Cutting planes from counting electrons and coupling spins: 10 electrons in 7 orbitals of the triplet [CH]=N[O]

The triplet CHNO (SMILES [CH]=N[O]). It lies in the xy plane. Bond lengths in Å: C–N, N–O 1.24. We keep 10 electrons in 7 localized ROHF/cc-pVDZ orbitals of the triplet, and freeze the other 12. Filled in the mean field: 1 = s(O), 2 = π(N–O), 3 = pz(O), 4 = πz(C–N). Half filled: 5 = π*(N–O), 6 = sp(C). Empty: 7 = πz*(C–N).

H = Σ h_pq E_pq + ½ Σ (pq|rs)(E_pq E_rs − δ_qr E_ps), where E_pq = a_p†a_q + b_p†b_q, and a and b annihilate up and down electrons. Our bounds are for this finite model, defined by these rounded integrals, with h_pq = h_qp, (pq|rs) = (qp|rs) = (rs|pq) and all others zero. Repulsion integrals under 10 were replaced by their mean field. All energies are in millihartree.
h11 = −5342, h22 = −4428, h33 = −4949, h44 = −3806, h55 = −4786, h66 = −3066, h77 = −3546, h12 = 71, h15 = 5, h16 = 25, h25 = 356, h26 = 255, h34 = −227, h37 = −308, h47 = 553, h56 = −82
(11|11) = 877, (11|22) = 383, (11|33) = 724, (11|44) = 267, (11|55) = 680, (11|66) = 212, (11|77) = 301, (22|22) = 592, (22|33) = 417, (22|44) = 457, (22|55) = 470, (22|66) = 336, (22|77) = 460, (33|33) = 749, (33|44) = 311, (33|55) = 636, (33|66) = 239, (33|77) = 342, (44|44) = 520, (44|55) = 337, (44|66) = 414, (44|77) = 508, (55|55) = 671, (55|66) = 259, (55|77) = 361, (66|66) = 580, (66|77) = 436, (77|77) = 527
(12|12) = 19, (13|13) = 120, (15|15) = 112, (17|17) = 12, (23|23) = 10, (24|24) = 23, (25|25) = 116, (26|26) = 39, (27|27) = 23, (34|34) = 11, (35|35) = 31, (37|37) = 44, (46|46) = 18, (47|47) = 150, (67|67) = 29
(11|16) = −35, (11|25) = −159, (11|26) = −47, (11|34) = 13, (11|37) = 127, (11|47) = −61, (11|56) = 24, (22|25) = 76, (22|26) = −68, (22|34) = 29, (22|47) = −127, (22|56) = −21, (33|12) = −11, (33|16) = −13, (33|25) = −127, (33|26) = −49, (33|34) = 23, (33|37) = 115, (33|47) = −72, (33|56) = 18, (44|16) = 14, (44|25) = 71, (44|37) = −47, (44|47) = −45, (55|16) = −12, (55|25) = −107, (55|26) = −56, (55|34) = 21, (55|37) = 82, (55|47) = −80, (55|56) = 13, (66|16) = 19, (66|25) = 43, (66|26) = 62, (66|34) = −22, (66|37) = −46, (66|47) = 80, (77|16) = 13, (77|25) = 62, (77|37) = −42, (77|47) = −33
(12|15) = −43, (13|17) = 37, (15|25) = −10, (23|35) = −13, (24|27) = −19, (24|57) = −10, (24|67) = 13, (25|37) = −50, (25|47) = −29, (25|56) = −24, (26|34) = −14, (26|37) = −12, (26|47) = 56, (27|57) = 10, (34|47) = −35, (37|47) = −10, (46|67) = 16, (47|56) = 14

How far can a lower bound on the energy E of the lowest triplet be raised by linear inequalities that can be derived by hand, with no new matrix conditions? The variational 2-RDM (two-electron reduced density matrix) lower bound, or bootstrap, is a semidefinite program. Its unknowns are the one- and two-body moments (expectation values), and it minimizes ⟨H⟩ under conditions that the true state meets. The moments that it finds, the minimizer, need not be those of any state. They can be taken real, and averaged over spin rotations and the changes of orbitals' signs that leave H unchanged. For an open shell, averaging over rotations makes the program smaller but the bound weaker. We start with the sum rules ⟨N⟩ = 10, ⟨E_pq N⟩ = 10⟨E_pq⟩ and ⟨S²⟩ = 2, and with ⟨O†O⟩ ≥ 0 for every O that removes two electrons (the P condition), adds two (Q) or moves one (G). At each step we try several further conditions, and keep the cheapest that gains at least nine tenths as much as the best.

For orbital 1, say, n1 = E11, m1 = 2 − n1, q1 = n1 − 1, S1 is its spin, and z1, s1 and d1 project on zero, single and double occupation. A configuration lists the number of electrons in each orbital. The upper bound comes from a trial state, here the lowest triplet eigenvector, at −25752.588. Its main configurations, with their weights rounded down, are 2222110 92.5%, 2220112 3.0%, 2112211 1.6%, 2121121 0.70%, 2221111 0.61%, 2211112 0.36%. Numbers are computed in floating point unless they are called proved. Proved bounds are rounded outwards. Unproved energies and gains can be off by 1 in their last digit, as we round them so that they add up. Working uses the printed numbers, an expectation value given without working uses the unrounded moments, and a 0 may be a small number rounded.

Step 1. P, Q and G give −25764.855, which leaves a gap of 12.267. We show a few of the moments, rounded, in units of 10⁻³. We mostly pick ones that differ a lot from the trial state's, or that a test below depends on.
moment | meaning | trial state | minimizer
d7 | πz*(C–N) doubly occupied | 37 | 56
q5 | excess electrons in π*(N–O) | 20 | 83
s5 | π*(N–O) singly occupied | 980 | 914
z4 | πz(C–N) empty | 30 | 38
S3·S6 | spin correlation of pz(O) and sp(C) | −4 | 15
S4·S5 | spin correlation of πz(C–N) and π*(N–O) | 1 | 20
E73 | an electron from pz(O) to πz*(C–N) | −58 | −87
Against the trial state, the minimizer changes the terms of H that move no electrons by +34.86. Among the others, it saves most on moving an electron from pz(O) to πz*(C–N) (−6.99), then an electron from pz(O) to πz(C–N) (−6.33), then two electrons from π(N–O) and πz(C–N) to sp(C) and πz*(C–N) (−5.70).

To find the numbered tests, we scan thousands of simple inequalities at the minimizer, and pick a few that it breaks, favouring short ones with a large estimated gain.

(1) Let T = S5 + S6, the spin of π*(N–O) and sp(C), and R = S − T. They must couple to spin 1, so T·S = ½(S² + T² − R²) is 0 if T² = 0, and otherwise has these ranges: T² = ¾, −½ to 1; T² = 2, −1 to 2. So 2 + 4 T² − 5 T·S ≥ 0.
⟨T²⟩ = ⟨¾ s5 + ¾ s6 + 2 S5·S6⟩ = ¾(914) + ¾(970) + 2(186) = 1785
⟨T·R⟩ = ⟨S1·S5 + S2·S5 + S3·S5 + S4·S5 + S5·S7 + S1·S6 + S2·S6 + S3·S6 + S4·S6 + S6·S7⟩ = 0 + (−1) + 3 + 20 + 18 + 0 + (−3) + 15 + 12 + 11 = 75
With T·S = T² + T·R, ⟨2 + 4 T² − 5 T·S⟩ = ⟨2 − T² − 5 T·R⟩ = 2000 − 1785 − 5(75) = −160, which is impossible. The trial state gives 29.5. Mixing in 160/189.5 ≈ 84% of the trial state would repair it, so alone it can close at most that much of the gap.

(2) The spin of π*(N–O) can couple to πz(C–N) only while that holds one electron, and S4·S5 is −¾ in a singlet and ¼ in a triplet. So S4·S5 ≤ ¼ s4.
⟨¼ s4 − S4·S5⟩ = ¼(44) − 20 = −9, which is impossible. The trial state gives 3.7. So alone it can close at most 9/12.7 ≈ 71% of the gap.

(3) An odd number of electrons in pz(O) and π*(N–O) leaves a net spin. With Y = m3 − q5 and T = S3 − S5 + 2 S7, Y + 2Tz is odd, so its square is at least 1, and averaging over rotations gives 3Y² + 4T² ≥ 3.
⟨Y²⟩ = ⟨1 + m3 + 2 z3 − s5 − 2 m3q5⟩ = 1000 + 88 + 2(3) − 914 − 2(69) = 42
⟨T²⟩ = ⟨¾ s3 + ¾ s5 + 3 s7 − 2 S3·S5 + 4 S3·S7 − 4 S5·S7⟩ = ¾(81) + ¾(914) + 3(31) − 2(3) + 4(−29) − 4(18) ≈ 645
⟨3Y² + 4T² − 3⟩ = 3(42) + 4(645) − 3000 = −294, which is impossible. The trial state gives 221. So alone it can close at most 294/515 ≈ 57% of the gap.

A condition's cost is its number of Lagrange multipliers: one for an equation or inequality, and r(r + 1)/2 for each spin block with r rows, which makes 3724 for P, Q and G. Its gain is the rise in the bound when we add it and solve again.
condition | cost | gain
(1) alone | 1 | 1.207
(2) alone | 1 | 0.326
(3) alone | 1 | 0.574
(1), (2) and (3) | 3 | 1.290
(1) for every choice of orbitals | 21 | 1.207
(2) for every choice of orbitals | 42 | 0.579
(3) for every choice of orbitals | 210 | 0.574
We keep (1) alone, and the gap falls to 11.060.

Step 2. The unit is now 10⁻⁴.
moment | meaning | trial state | minimizer
q5 | excess electrons in π*(N–O) | 197 | 730
s5 | π*(N–O) singly occupied | 9800 | 9254
m3n7 | holes in pz(O) times electrons in πz*(C–N) | 363 | 891
E74 | an electron from πz(C–N) to πz*(C–N) | −134 | −184
E76² | a pair from sp(C) to πz*(C–N) | −6 | −323

(4) An orbital that is empty or doubly occupied acts as a spin ½ (Anderson's pseudospin), which adding a pair flips. W = ¼[(n6 − 1)(n7 − 1) − (E67² + E76²)] is a product of the pseudospins of sp(C) and πz*(C–N). It is ¼ or −¾ if neither is singly occupied, and otherwise 0. So W ≤ ¼(1 − s6).
⟨¼(1 − s6) − W⟩ = ⟨¼ + ¼ q6 − ¼ s6 − ¼ q6n7 + ½ E76²⟩ = 2500 + ¼(219) − ¼(9751) − ¼(84) + ½(−323) = −65.5, which is impossible. The trial state gives 27.3. So alone it can close at most 65.5/92.8 ≈ 71% of the gap.

(5) An odd number of electrons in pz(O), πz(C–N), π*(N–O) and πz*(C–N) leaves a net spin. With Y = m3 + m4 − q5 − n7 and T = S3 + S4 − S5 + S7, Y + 2Tz is odd, so 3Y² + 4T² ≥ 3.
⟨Y²⟩ = ⟨1 + m3 + m4 + n7 + 2 z3 + 2 z4 − s5 + 2 d7 + 2 m3m4 − 2 m3q5 − 2 m3n7 − 2 m4q5 − 2 m4n7 + 2 q5n7⟩ = 10000 + 788 + 1109 + 1363 + 2(28) + 2(343) − 9254 + 2(551) + 2(434) − 2(635) − 2(891) − 2(538) − 2(1880) + 2(759) = 348
⟨T²⟩ = ⟨¾ s3 + ¾ s4 + ¾ s5 + ¾ s7 + 2 S3·S4 − 2 S3·S5 + 2 S3·S7 − 2 S4·S5 + 2 S4·S7 − 2 S5·S7⟩ = ¾(731) + ¾(422) + ¾(9254) + ¾(261) + 2(47) − 2(26) + 2(−201) − 2(136) + 2(−101) − 2(123) = 6921
⟨3Y² + 4T² − 3⟩ = 3(348) + 4(6921) − 30000 = −1272, which is impossible. The trial state gives 437. So alone it can close at most 1272/1709 ≈ 74% of the gap.

(6) X = m3 + m4 − n7, or 4 less the electrons in pz(O), πz(C–N) and πz*(C–N), takes integer values, so X² ≥ X.
⟨X⟩ = ⟨m3 + m4 − n7⟩ = 788 + 1109 − 1363 = 534
⟨X²⟩ = ⟨m3 + m4 + n7 + 2 z3 + 2 z4 + 2 d7 + 2 m3m4 − 2 m3n7 − 2 m4n7⟩ = 788 + 1109 + 1363 + 2(28) + 2(343) + 2(551) + 2(434) − 2(891) − 2(1880) = 430
⟨½X(X − 1)⟩ = ½(430) − ½(534) = −52, which is impossible. The trial state gives 17.8. So alone it can close at most 52/69.8 ≈ 74% of the gap.

A triangle inequality says that the probabilities of an occupation pattern on three spin orbitals and of its opposite have a nonnegative sum.
condition | cost | gain
(4) alone | 1 | 0.154
(5) alone | 1 | 0.146
(6) alone | 1 | 0.066
(3) alone | 1 | 0.055
(6) for every choice of orbitals | 35 | 0.066
(4) for every choice of orbitals | 42 | 0.154
(2) for every choice of orbitals | 42 | 0.075
all triangle inequalities | 728 | 0.040
The last addition has cut the gain of (3) from 0.574 to 0.055. We keep (4) alone, and the gap falls to 10.906.

Step 3.
moment | meaning | trial state | minimizer
q5 | excess electrons in π*(N–O) | 197 | 772
s5 | π*(N–O) singly occupied | 9800 | 9206
m3n7 | holes in pz(O) times electrons in πz*(C–N) | 363 | 879
S3·S6 | spin correlation of pz(O) and sp(C) | −37 | 95
E74 | an electron from πz(C–N) to πz*(C–N) | −134 | −215

(7) X = m3 + m4 − 2 m1 − n7 takes integer values, so X² ≥ X.
⟨X⟩ = ⟨m3 + m4 − 2 m1 − n7⟩ = 837 + 1139 − 2(6) − 1364 = 600
⟨X²⟩ = ⟨4 m1 + m3 + m4 + n7 + 8 z1 + 2 z3 + 2 z4 + 2 d7 − 4 m1m3 − 4 m1m4 + 4 m1n7 + 2 m3m4 − 2 m3n7 − 2 m4n7⟩ = 4(6) + 837 + 1139 + 1364 + 8(1) + 2(29) + 2(341) + 2(516) − 4(2) − 4(3) + 4(6) + 2(426) − 2(879) − 2(1865) = 512
⟨½X(X − 1)⟩ = ½(512) − ½(600) = −44, which is impossible. The trial state gives 29.8. So alone it can close at most 44/73.8 ≈ 60% of the gap.

(8) Let T = S2 + S5 + S6, the spin of π(N–O), π*(N–O) and sp(C), and R = S − T. They must couple to spin 1, so T·S = ½(S² + T² − R²) is 0 if T² = 0, and otherwise has these ranges: T² = ¾, −½ to 1; T² = 2, −1 to 2; T² = 15/4, −3/2 to 5/2. So 2 + 4 T² − 5 T·S ≥ 0.
⟨T²⟩ = ⟨¾ s2 + ¾ s5 + ¾ s6 + 2 S2·S5 + 2 S2·S6 + 2 S5·S6⟩ = ¾(373) + ¾(9206) + ¾(9715) + 2(−5) + 2(−100) + 2(2078) = 18416.5
⟨T·R⟩ = ⟨S1·S2 + S2·S3 + S2·S4 + S2·S7 + S1·S5 + S3·S5 + S4·S5 + S5·S7 + S1·S6 + S3·S6 + S4·S6 + S6·S7⟩ = 0 + 36 + 9 + (−6) + 0 + 29 + 128 + 104 + (−2) + 95 + 17 + 64 = 474
With T·S = T² + T·R, ⟨2 + 4 T² − 5 T·S⟩ = ⟨2 − T² − 5 T·R⟩ = 20000 − 18416.5 − 5(474) = −786.5, which is impossible. The trial state gives 286. So alone it can close at most 786.5/1072.5 ≈ 73% of the gap.

condition | cost | gain
(7) alone | 1 | 0.030
(8) alone | 1 | 0.807
(5) alone | 1 | 0.068
(8) for every choice of orbitals | 35 | 0.807
(2) for every choice of orbitals | 42 | 0.014
We keep (8) alone, and the gap falls to 10.099.

In one more step we solve with 3 conditions, but the one that we would keep narrows the gap by under 1%. We stop without it.

Erdahl's T1 condition is ⟨O†O + OO†⟩ ≥ 0 for any sum O of products of three annihilators. The three-body terms cancel. T2 is like T1, but for products of a creator followed by two annihilators. T2′ extends T2 by letting each of its two squares add its own single annihilators, on any of the same orbitals, to O.
These three additions cost 3, and close 18% of the gap. Leaving out each addition in turn would lose 0.000, 0.176 and 0.807. So (1) could now be dropped. For comparison, P, Q and G would leave 7.782 with all of T1 at a cost of 6958, or 0.998 with all of T2′ at a cost of 74781. On top of all of T2′, our inequalities would add next to nothing.

For the member of the multiplet with Sz = S, which S₊ annihilates, instead of the average over rotations, P, Q and G alone would cost 10675 and leave an energy gap of 3.720.

For the conditions that we kept, the Lagrange multipliers write H as a constant plus terms with nonnegative expectation values (a sum-of-squares certificate, too long to print). Rounding them and the trial state, checking in exact arithmetic and rounding the result outwards proves −25762.687 ≤ E ≤ −25752.588.
Evaluating the certificate in the trial state shows where the remaining gap is, rounded so as to add up: 2.938 in Q, 6.560 in G, 0.101 in (4) and 0.500 in (8). The other conditions have under 0.001 each.